Raising a 2-RDM bound without knowing the answer: 10 electrons in 8 orbitals of triplet sulfuric acid with its S–O4 bond stretched to 3.90 Å

Triplet sulfuric acid (H₂O₄S, SMILES OS(=O)(=O)O, with its heavy atoms numbered from the left), with its S–O4 bond stretched from 1.50 to 3.90 Å. Bond lengths in Å: O1–S 1.65; S–O3 1.47. We keep 10 electrons in 8 atom-centred combinations of ROHF/6-31G orbitals of the triplet, and freeze the other 40. They are 1 = sp(O1→S), 2 = sp(S→O1), 3 = p(O1), 4 = p(S), 5 = p(O3), 6 = p(O4→S), 7 = p(O5), 8 = p(O4).

H = Σ h_pq E_pq + ½ Σ (pq|rs)(E_pq E_rs − δ_qr E_ps), where E_pq = a_p†a_q + b_p†b_q, and a and b annihilate up and down electrons. Our bounds are for this finite model, defined by these rounded integrals, with h_pq = h_qp, (pq|rs) = (qp|rs) = (rs|pq) and all others zero. Repulsion integrals under 2 were replaced by their mean field. All energies are in millihartree.
h11 = −4059, h22 = −3250, h33 = −3662, h44 = −3044, h55 = −2771, h66 = −2392, h77 = −2467, h88 = −2400, h12 = −404, h13 = 4, h14 = −1, h16 = 1, h17 = −15, h18 = −1, h23 = 3, h26 = 1, h27 = −64, h28 = 1, h34 = −81, h35 = −9, h36 = 7, h37 = 6, h45 = −116, h46 = −17, h47 = 12, h56 = 13, h57 = 1
(11|11) = 908, (11|22) = 413, (11|33) = 736, (11|44) = 316, (11|55) = 233, (11|66) = 120, (11|77) = 226, (11|88) = 116, (22|22) = 548, (22|33) = 344, (22|44) = 463, (22|55) = 326, (22|66) = 137, (22|77) = 279, (22|88) = 131, (33|33) = 782, (33|44) = 282, (33|55) = 207, (33|66) = 117, (33|77) = 211, (33|88) = 114, (44|44) = 506, (44|55) = 308, (44|66) = 143, (44|77) = 281, (44|88) = 137, (55|55) = 792, (55|66) = 118, (55|77) = 189, (55|88) = 114, (66|66) = 742, (66|77) = 142, (66|88) = 694, (77|77) = 713, (77|88) = 137, (88|88) = 803
(12|12) = 16, (13|13) = 57, (23|23) = 4, (24|24) = 36, (25|25) = 3, (27|27) = 7, (34|34) = 2, (45|45) = 4, (47|47) = 10, (57|57) = 2, (68|68) = 38
(11|12) = 18, (11|17) = −14, (11|24) = 2, (11|27) = 21, (11|35) = 5, (11|36) = −2, (11|46) = 3, (22|12) = 32, (22|17) = 3, (22|27) = 13, (22|34) = 5, (22|46) = 5, (33|12) = 6, (33|17) = −12, (33|27) = 17, (33|34) = −5, (33|35) = 5, (33|36) = −2, (33|46) = 2, (44|12) = 13, (44|17) = 2, (44|27) = 5, (44|45) = 4, (44|46) = 4, (55|12) = −11, (55|17) = 7, (55|27) = −4, (55|34) = −2, (55|35) = 3, (55|37) = −2, (55|45) = −7, (55|46) = 4, (55|47) = 4, (55|56) = −7, (55|57) = −3, (66|13) = −2, (66|23) = −2, (66|24) = −2, (66|36) = −3, (66|45) = −2, (66|46) = 4, (66|47) = −5, (66|56) = −6, (66|67) = −2, (77|12) = 3, (77|13) = 2, (77|17) = −4, (77|23) = 2, (77|24) = 3, (77|27) = 7, (77|37) = 2, (77|45) = −7, (77|46) = 3, (77|56) = −2, (77|57) = 2, (77|67) = 2, (88|13) = −2, (88|23) = −2, (88|24) = −2, (88|36) = −3, (88|46) = 4, (88|47) = −5, (88|56) = −6, (88|67) = −2
(12|27) = 6, (12|34) = 4, (13|14) = 2, (13|23) = 4, (13|24) = 10, (13|47) = 3, (14|23) = 2, (23|24) = 6, (23|47) = 3, (24|47) = 7, (27|34) = 2

We want a good lower bound on the energy E of the lowest triplet, and will compare with a trial state only at the end. The variational 2-RDM (two-electron reduced density matrix) lower bound, or bootstrap, is a semidefinite program. Its unknowns are the one- and two-body moments (expectation values), and it minimizes ⟨H⟩ under conditions that the true state meets. The moments that it finds, the minimizer, need not be those of any state. They can be taken real, and averaged over spin rotations. For an open shell, averaging over rotations makes the program smaller but the bound weaker. We start with the sum rules ⟨N⟩ = 10, ⟨E_pq N⟩ = 10⟨E_pq⟩ and ⟨S²⟩ = 2, and with ⟨O†O⟩ ≥ 0 for every O that removes two electrons (the P condition), adds two (Q) or moves one (G). At each step we try further conditions, going on to larger ones, up to a limit, if none gains much. We shortlist them by their results, and from that list keep the cheapest that gains at least nine tenths as much as the best.

For orbital 1, say, α1 = a1†a1, β1 = b1†b1, α1′ = 1 − α1, n1 = E11, q1 = n1 − 1, S1 is its spin, and s1 projects on single occupation. Numbers are computed in floating point unless they are called proved. Proved bounds are rounded outwards. Unproved energies and gains can be off by 1 in their last digit, as we round them so that they add up. Working uses the printed numbers, an expectation value given without working uses the unrounded moments, and a 0 may be a small number rounded.

Step 1. P, Q and G give −19110.031. We show a few of the moments, rounded, in units of 10⁻⁴.
moment | meaning | minimizer
q4 | excess electrons in p(S) | 4644
q5 | excess electrons in p(O3) | 4570
q1 | excess electrons in sp(O1→S) | 3060
q1q2 | excess electrons in sp(O1→S) times excess electrons in sp(S→O1) | −4521
q2q4 | excess electrons in sp(S→O1) times excess electrons in p(S) | −1749
q1q4 | excess electrons in sp(O1→S) times excess electrons in p(S) | 1586
S1·S2 | spin correlation of sp(O1→S) and sp(S→O1) | −3972
S5·S6 | spin correlation of p(O3) and p(O4→S) | −3139
S4·S6 | spin correlation of p(S) and p(O4→S) | −3132
E21 | an electron from sp(O1→S) to sp(S→O1) | 9192
E54 | an electron from p(S) to p(O3) | 5087
E21² | a pair from sp(O1→S) to sp(S→O1) | 3401

Erdahl's T1 condition is ⟨O†O + OO†⟩ ≥ 0 for any sum O of products of three annihilators. The three-body terms cancel. T2 is like T1, but for products of a creator followed by two annihilators. The negative eigenvalues of the whole T1 matrix, over spin orbitals, add up to −10893 in those units, with most weight on products of the orbitals 678 (20%), 568 (9%), 468 (7%) and 478 (7%). Those of T2 add up to −45167, led by 7†68 (5%), 6†78 (4%), 6†68 (4%) and 8†67 (4%).

To find the numbered tests, we scan thousands of simple inequalities at the minimizer, and pick a few that it breaks, favouring short ones with a large estimated gain.

(1) An orbital that is empty or doubly occupied acts as a spin ½ (Anderson's pseudospin), which adding a pair flips. W = ¼[(n6 − 1)(n7 − 1) − (E67² + E76²)] is a product of the pseudospins of p(O4→S) and p(O5). It is ¼ or −¾ if neither is singly occupied, and otherwise 0. So W ≤ ¼(1 − s7).
⟨¼(1 − s7) − W⟩ = ⟨¼ − ¼ s7 − ¼ q6q7 + ½ E76²⟩ = 2500 − ¼(9897) − ¼(161) + ½(0) = −14.5, which is impossible.

(2) X = q6 + q8, the electrons in p(O4→S) and p(O4) less 2, takes integer values, so X² ≥ X.
⟨X⟩ = ⟨q6 + q8⟩ = 792 + 483 = 1275
⟨X²⟩ = ⟨2 − s6 − s8 + 2 q6q8⟩ = 20000 − 9208 − 9517 + 2(−503) = 269
⟨½X(X − 1)⟩ = ½(269) − ½(1275) = −503, which is impossible.

Braces limit O to some orbitals. Three sets in braces give the orbitals for each of O's three factors. Doublet or quartet limits O to that spin. We can ask that a few orbitals have a positive reduced density matrix, with only the electron numbers and spins that the other orbitals can complete. Its higher moments are new unknowns, shared with any other condition on those orbitals. The Brillouin conditions are ⟨[H, E_pq]⟩ = 0, which holds in any eigenstate.
A condition's cost is its number of Lagrange multipliers: one for an equation or inequality, and r(r + 1)/2 for each spin block with r rows, which makes 6304 for P, Q and G. Its least eigenvalue is that of its matrix at the current minimizer, in the moments' units, with a row for each distinct product of operators. Its gain is the rise in the bound when we add it and solve again. A density matrix has a row for each allowed state. Higher moments are chosen to make the least eigenvalue as large as possible, even where kept conditions share them.
To search for good orbitals for a type of condition, we estimate the gains of many choices, solve with up to three of the most promising, and list the best. Other candidates may just take the orbitals of a numbered test. In all we solve with 12 conditions, and list 8.
condition | cost | least eigenvalue | gain
density matrix of {6,8} | 15 | −63 | 6.779
Brillouin conditions | 28 | – | 0.000
(1) for every choice of orbitals | 56 | – | 0.065
quartet T2 on {2,3,5,6,7}†{1,7}{2,7} | 120 | −65 | 0.361
T2 on {2,5,6,7}†{1}{2,7} | 172 | −64 | 0.334
T1 on {3,4,5,7} | 220 | −133 | 2.120
doublet T2 on {3,4,5,7}†{6,8}{6,7,8} | 528 | −1082 | 0.429
doublet T1 on {1,4,7}{3,4,5}{3,5,7} | 528 | −131 | 2.075
Nothing comes from the Brillouin conditions, since P, Q and G are the same in any orbitals, so that no rotation of the minimizer can lower its energy. We keep the density matrix of {6,8}, and the bound rises to −19103.252.

Step 2. The unit is now 10⁻³. From here on we mostly pick moments that have changed a lot, or that a test below depends on.
moment | meaning | last minimizer | minimizer
s4 | p(S) singly occupied | 494 | 466
S4·S5 | spin correlation of p(S) and p(O3) | −59 | −7
S5·S8 | spin correlation of p(O3) and p(O4) | −38 | −140
S6·S8 | spin correlation of p(O4→S) and p(O4) | 206 | 245
E21 | an electron from sp(O1→S) to sp(S→O1) | 919 | 928

The negative eigenvalues of T1 add up to −1090, led by 678 (27%), 578 (15%), 478 (14%) and 568 (7%). Those of T2 add up to −5791, led by 7†68 (5%), 8†67 (5%), 6†78 (5%) and 6†68 (4%).

(3) W = 3 S4·S6 − 5 S4·S7 vanishes unless p(S) has an unpaired electron. If only orbital 6 has one too, W ≥ −9/4, and if only 7 has, W ≥ −5/4. If both have, W is −½ in the quartet and −3 or 4 in the doublets. So W ≥ −3 s4.
⟨3 s4 + 3 S4·S6 − 5 S4·S7⟩ = 3(466) + 3(−329) − 5(115) = −164, which is impossible.

(4) This tests the spins and occupations of p(O4→S), p(O5) and p(O4) with the T2 operators u = a8†a6a7, v = b8†b6a7 and w = b8†a6b7, writing (u,v) for ⟨u†v + vu†⟩.
(u,u) = ⟨α6α7α8′ + α6′α7′α8⟩ = ⟨α8 + α6α7 − α6α8 − α7α8⟩ = 501 + 177 − 334 − 329 = 15
(v,v) = ⟨β6α7β8′ + β6′α7′β8⟩ = ⟨β8 + β6α7 − β6β8 − α7β8⟩ = 501 + 328 − 334 − 172 = 323
(w,w) = ⟨α6β7β8′ + α6′β7′β8⟩ = ⟨β8 + α6β7 − α6β8 − β7β8⟩ = 501 + 328 − 171 − 329 = 329
(u,v) = ⟨a6†b8†b6a8⟩ = −163
(u,w) = ⟨a7†b8†b7a8⟩ = −157
(v,w) = ⟨−a6†b7†b6a7⟩ = −150
For O = 3u + 2v + w, (O,O) = 9(15) + 4(323) + 329 + 12(−163) + 6(−157) + 4(−150) = −1742, which is impossible.

We solve with 27 conditions, and list 12. From a long list like this one we also drop some at random, but never the best of all.
condition | cost | least eigenvalue | gain
(3) alone | 1 | – | 0.129
(4) with any coefficients | 6 | −145 | 0.074
Brillouin conditions | 28 | – | 0.121
quartet T2 on {5,6,8}†{4,6,8}{5,6,8} | 171 | −38 | 0.087
T1 on {4,6,7,8} | 220 | −149 | 0.259
T1 on {3,4,5,7} | 220 | 1.6 | 0.000
(3) for every choice of orbitals | 336 | – | 0.140
density matrix of {1,2,4,7} | 879 | −0.09 | 0.982
doublet T1 on {6,7}{3,4,5,8}{3,4,5,6,8} | 990 | −164 | 0.902
quartet T2 on {1,2,3,4,7} | 1275 | −1.9 | 0.302
T1 on {3,4,5,6,7,8} | 2695 | −175 | 0.945
T1 on {2,3,4,5,6,7,8} | 6958 | −177 | 1.010
The last addition has raised the gain of the Brillouin conditions from 0.000 to 0.121. We keep the density matrix of {1,2,4,7}, and the bound rises to −19102.270.

Step 3. The unit is now 10⁻⁴.
moment | meaning | last minimizer | minimizer
S1·S7 | spin correlation of sp(O1→S) and p(O5) | −261 | −106
S2·S7 | spin correlation of sp(S→O1) and p(O5) | 252 | 103
S5·S6 | spin correlation of p(O3) and p(O4→S) | −3519 | −3582
S5·S7 | spin correlation of p(O3) and p(O5) | 1182 | 1179
E54 | an electron from p(S) to p(O3) | 4810 | 4820

The negative eigenvalues of T1 add up to −10648, led by 678 (29%), 578 (16%), 478 (15%) and 568 (7%). Those of T2 add up to −56870, led by 7†68 (5%), 8†67 (5%), 6†78 (5%) and 6†68 (4%).

(5) W = 3 S5·S6 − 5 S5·S7 vanishes unless p(O3) has an unpaired electron. If only orbital 6 has one too, W ≥ −9/4, and if only 7 has, W ≥ −5/4. If both have, W is −½ in the quartet and −3 or 4 in the doublets. So W ≥ −3 s5.
⟨3 s5 + 3 S5·S6 − 5 S5·S7⟩ = 3(5011) + 3(−3582) − 5(1179) = −1608, which is impossible.

We solve with 7 conditions, and list 5.
condition | cost | least eigenvalue | gain
density matrix of {5,6,7} | 104 | −20 | 0.160
(5) for every choice of orbitals | 336 | – | 0.157
quartet T2 on {4,5,7,8}†{4,6,7,8}{5,6,7,8} | 820 | −1166 | 0.247
T2 on {3,4,5}†{6,7}{3,4,5,6,8} | 2031 | −1682 | 0.742
T1 on {3,4,5,6,7,8} | 2695 | −1736 | 0.894
We keep T1 on {3,4,5,6,7,8}, and the bound rises to −19101.376.

Step 4.
moment | meaning | last minimizer | minimizer
S4·S6 | spin correlation of p(S) and p(O4→S) | −3295 | −1667
S5·S6 | spin correlation of p(O3) and p(O4→S) | −3582 | −1681
S7·S8 | spin correlation of p(O5) and p(O4) | 2433 | −1426
E61 | an electron from sp(O1→S) to p(O4→S) | −46 | −92
E71 | an electron from sp(O1→S) to p(O5) | 636 | 640

The negative eigenvalues of T1 add up to −1206, led by 126 (9%), 128 (8%), 677 (6%) and 124 (4%). Those of T2 add up to −4977, led by 6†12 (4%), 7†12 (3%), 2†26 (2%) and 8†12 (2%).

We solve with 7 conditions, and list 6.
condition | cost | least eigenvalue | gain
T2 on {3,4,5}†{6,7}{3,4,5,6,8} | 2031 | −4.7 | 0.012
doublet T1 on {1,3,4,7}{1,2,4,5,6,7}{2,3,4,5,6,7} | 5460 | −75 | 0.271
T2 on {1,3,4,5,7}†{2,5,7}{1,4,6,7} | 8210 | −27 | 0.136
quartet T2 on {1,2,3,4,5,7,8} | 10878 | −12 | 0.165
all of T1 | 15792 | −83 | 0.355
T2 on {1,3,4,5}†{1,2,4,5,6}{2,3,4,5,7} | 16456 | −28 | 0.272
The last addition has cut the gain of T2 on {3,4,5}†{6,7}{3,4,5,6,8} from 0.742 to 0.012. We keep all of T1, and the bound rises to −19101.021.

We stop here, as the conditions' gains have become small next to their total so far.

How much is still missing? The bound has risen by 9.010, while the sum of T2's negative eigenvalues, in units of 10⁻⁴, has gone from −45167 to −730. But that sum can't see what T2 itself misses, so a small one doesn't mean a small gap. To know, we need an upper bound.
A configuration lists the number of electrons in each orbital. The upper bound comes from a trial state, here the lowest triplet eigenvector, at −19100.069. Its main configurations, with their weights rounded down, are 11221111 26.4%, 11212111 24.8%, 20221111 19.1%, 20212111 16.8%, 02212111 4.0%, 02221111 3.8%. So the gap was 9.962 and is now 0.952, with 90% of it closed.

T2′ extends T2 by letting each of its two squares add its own single annihilators, on any of the same orbitals, to O.
These four additions cost 19381. Leaving out each addition in turn would lose 1.300, 0.591, 0.000 and 0.355. So T1 on {3,4,5,6,7,8} could now be dropped. For comparison, P, Q and G would leave 3.027 with all of T1 at a cost of 15792, or 4.906 with all of T2′ at a cost of 164856.

For the member of the multiplet with Sz = S, which S₊ annihilates, instead of the average over rotations, P, Q and G alone would cost 18200 and leave an energy gap of 5.740.

For the conditions that we kept, the Lagrange multipliers write H as a constant plus terms with nonnegative expectation values (a sum-of-squares certificate, too long to print). Rounding them and the trial state, checking in exact arithmetic and rounding the result outwards proves −19101.022 ≤ E ≤ −19100.069.
Evaluating the certificate in the trial state shows where the remaining gap is, rounded so as to add up: 0.198 in Q, 0.359 in G, 0.098 in the density matrix of {6,8}, 0.053 in the density matrix of {1,2,4,7} and 0.244 in all of T1. The other conditions have under 0.001 each.